Ising model on the star lattice, with J₁, J₂, J₃ and Y

The infinite star lattice has sites (0,−5), (−5,0), (5,0), (3,1), (1,3), (0,5), repeated with periods (4,4) and (−4,8), with metric R² = x² + xy + y². Each site has a spin σ = ±1, and H = Σ J σᵢσⱼ + Σ Y σᵢσⱼσₖσₗ, counting each pair once, with couplings labelled by symmetry class. Y acts on every image of the 4-site cluster (5,0), (3,1), (1,3), (0,5) (1 per site).

class | R² | example | pairs per site
1 | 3 | (5,0) to (3,1) | 1
2 | 4 | (3,1) to (1,3) | 1/2
3 | 13 | (5,0) to (1,3) | 2

Bound the ground-state energy per site, E₀, for (J₁, J₂, J₃, Y) = (3, 1, 1, 1), (4, −1, 2, −2), (3, 1, −1, −1) and (3, −1, −1, −1).

With spatial averages C = ⟨σᵢσⱼ⟩ and U = ⟨σᵢσⱼσₖσₗ⟩, the energy per site is E = J₁C₁ + (1/2)J₂C₂ + 2J₃C₃ + YU. An inequality that holds in every state of a small cluster can be averaged over all the cluster's symmetry images. That makes it a linear constraint on these moments in any configuration, periodic or not. Below, a, b, c, … are the values on a cluster's sites, in order, and brackets give the classes of their pairs. Each step adds a constraint that the last optimum violates, and minimizes E again. The steps were picked from a wider search, with the final certificate known.

For (3, 1, 1, 1), E = 3C₁ + (1/2)C₂ + 2C₃ + U. Term by term, E ≥ −13/2 at the moments (C₁, C₂, C₃, U) = (−1, −1, −1, −1).
On the triangle a (4,−1), b (5,0), c (1,3) [ab in class 1; ac, bc in 3], ⟨(a+b+c)²⟩ = 3 + 2C₁ + 4C₃ ≥ 1, as the sum is odd, so L₁ = 1 + C₁ + 2C₃ ≥ 0. It was −2 at the last optimum; now linear programming gives E ≥ −9/2 at (−1, −1, 0, −1).
On the equilateral triangle a (4,−1), b (5,0), c (3,1) [all pairs in class 1], (a+b+c)² ≥ 1 gives L₂ = 1 + 3C₁ ≥ 0. It was −2; now E ≥ −19/6 at (−1/3, −1, −1/3, −1).
On (5,0), (3,1), (1,3) [ab in 1; bc in 2; ac in 3], (a+b+c)² ≥ 1 gives L₃ = 1 + C₁ + C₂ + C₃ ≥ 0. It was −2/3; now E ≥ −17/6 at (−1/3, −1/3, −1/3, −1).
On a (5,0), b (3,1), c (1,3), d (0,5), add these lines, whose means follow the arrows:
  ab + cd → 2C₁
  abcd → U
Over 2⁴ states the least sum is −1, so L₄ = 1 + 2C₁ + U ≥ 0. It was −2/3; now E ≥ −9/4 at (0, −1/2, −1/2, −1).
On the sites of L₄, add:
  ac + bd → 2C₃
  abcd → U
Over 2⁴ states the least sum is −1, so L₅ = 1 + 2C₃ + U ≥ 0. It was −1; now E ≥ −13/6 at (−1/3, −1/3, −1/3, −1/3).
The certificate is E + 13/6 = (2/3)L₁ + (1/2)L₃ + (11/12)L₄ + (1/12)L₅, in which no term is negative. From above, a search of periodic cells suggests σ = −1 only where x + y ≡ 0, 3, 5 mod 8 (12-site cell). Per cell 8 of 12, 4 of 6 and 16 of 24 pairs are antiparallel, which matches the optimum, so E₀ = −13/6.
Relative to the ordering energy (a uniformly random configuration’s energy minus this one’s), 13/6, the gap went 200%, 108%, 46%, 31%, 3.8%, 0, and dropping one constraint reopens it to 15% (L₃), 7.7% (L₄) or 3.8% (L₅). Dropping just L₁ costs nothing. For general couplings the multipliers are (J₁ − J₂ + 2J₃ − 2Y)/3 on L₁, J₂/2 on L₃, (4J₁ − J₂ − 4J₃ + 4Y)/12 on L₄ and (J₂ + 4J₃ + 8Y − 4J₁)/12 on L₅. Varying Y alone, the proof holds for 7/8 ≤ Y ≤ 2.

For (4, −1, 2, −2), E = 4C₁ − (1/2)C₂ + 4C₃ − 2U. With L₁ to L₅, E ≥ −31/6 at (−1/3, 1, −1/3, 1).
The certificate is E + 31/6 = 2L₁ + (2/3)L₂ + (1/2)(1 − C₂) + 2(1 − U). Take σ = +1 only where x ≡ 0, 5, 7 mod 12 (18-site cell). Per cell 12 of 18, 0 of 9 and 24 of 36 pairs are antiparallel, which matches the optimum, so E₀ = −31/6.
Relative to the ordering energy, 31/6, dropping one constraint reopens the gap to 52% (L₁) or 26% (L₂). The simpler choice of σ = +1 only where x + y ≡ 0 mod 2 (6-site cell) has moments (−1/3, 1, −1/3, −1/3), so the certificate's nonzero term is 1 − U = 4/3, and it lies 2·(4/3) = 8/3 above the lower bound.

For (3, 1, −1, −1), E = 3C₁ + (1/2)C₂ − 2C₃ − U. With L₁ to L₅, E ≥ −9/2 at (−1/3, −1, 1, 1).
On the sites of L₁, (a+b−c)² ≥ 1 gives L₆ = 1 + C₁ − 2C₃ ≥ 0. It was −4/3; now E ≥ −19/6 at (−1/3, −1, 1/3, 1).
The certificate is E + 19/6 = (2/3)L₂ + L₆ + (1/2)(1 + C₂) + (1 − U). Take σ = −1 only at (3,−4), (−1,−3), (4,−1), (5,0), (−4,1), (1,3), (−3,4), (7,5), (0,7), with periods (12,0), (0,12) (18-site cell). Per cell 12 of 18, 9 of 9 and 12 of 36 pairs are antiparallel, which matches the optimum, so E₀ = −19/6.
Relative to the ordering energy, 19/6, the gap went 42%, 0, and dropping one constraint reopens it to 26% (L₂) or 42% (L₆). For general couplings the multipliers are (J₁ + J₃)/3 on L₂, −J₃ on L₆, J₂/2 on (1 + C₂) and −Y on (1 − U). Varying J₂ alone, the proof holds for J₂ ≥ 0. Below 0 the structure is beaten by σ = −1 only at (1,−4), (3,−4), (−3,−1), (4,−1), (1,3), (−3,4), (0,5), (0,7), (5,7), with periods (12,0), (0,12) (18-site cell), with moments (−1/3, −1/9, 1/3, 1).

For (3, −1, −1, −1), E = 3C₁ − (1/2)C₂ − 2C₃ − U. With L₁ to L₆, E ≥ −19/6 at (−1/3, 1, 1/3, 1).
On the sites of L₃, (a+b−c)² ≥ 1 gives L₇ = 1 + C₁ − C₂ − C₃ ≥ 0. It was −2/3; now E ≥ −17/6 at (−1/3, 1/3, 1/3, 1).
On a (1,−4), b (−1,−3), c (−3,−1), d (4,−1), e (−5,0), f (−4,1), g (3,1), k (−4,3), l (1,3), m (−3,4), o (−1,4), p (−5,5), r (0,5), add:
  4(ce + ef + kp + lr + mp + or) + 2km + ab + dg → 28C₁
  −2(bc + gl) − 4(fk + mo) → −12C₂
  −2(bf + ck + fm + go + ko + lm) − 4(be + ek + fp + gr + mr + op) → −36C₃
  2fo − 2ad → 0, in a further class 5, with R² = 27
  ag + bd − (co + fl) → 0, in a further class 7, with R² = 39
  −2(abcf + dglo) − 3(cfkm + klmo) → −10U
Over 2¹³ states the least sum is −30, so L₈ = 15 + 14C₁ − 6C₂ − 18C₃ − 5U ≥ 0. It was −8/3; now E ≥ −47/18 at (−1/3, −1/9, 1/3, 1).
The certificate is E + 47/18 = (19/36)L₂ + (1/4)L₆ + (1/12)L₈ + (7/12)(1 − U). Take σ = −1 only at (1,−4), (3,−4), (−3,−1), (4,−1), (1,3), (−3,4), (0,5), (0,7), (5,7), with periods (12,0), (0,12) (18-site cell). Per cell 12 of 18, 5 of 9 and 12 of 36 pairs are antiparallel, which matches the optimum, so E₀ = −47/18.
Relative to the ordering energy, 47/18, the gap went 21%, 8.5%, 0, and dropping one constraint reopens it to 28% (L₂), 5.7% (L₆) or 8.5% (L₈). As C₃ = 1/3 + (1/6)L₂ − (1/2)L₆, any configuration within ε of E₀ has 1/3 − 2ε ≤ C₃ ≤ 1/3 + (6/19)ε.

The searches whose results were kept took 0.5 s.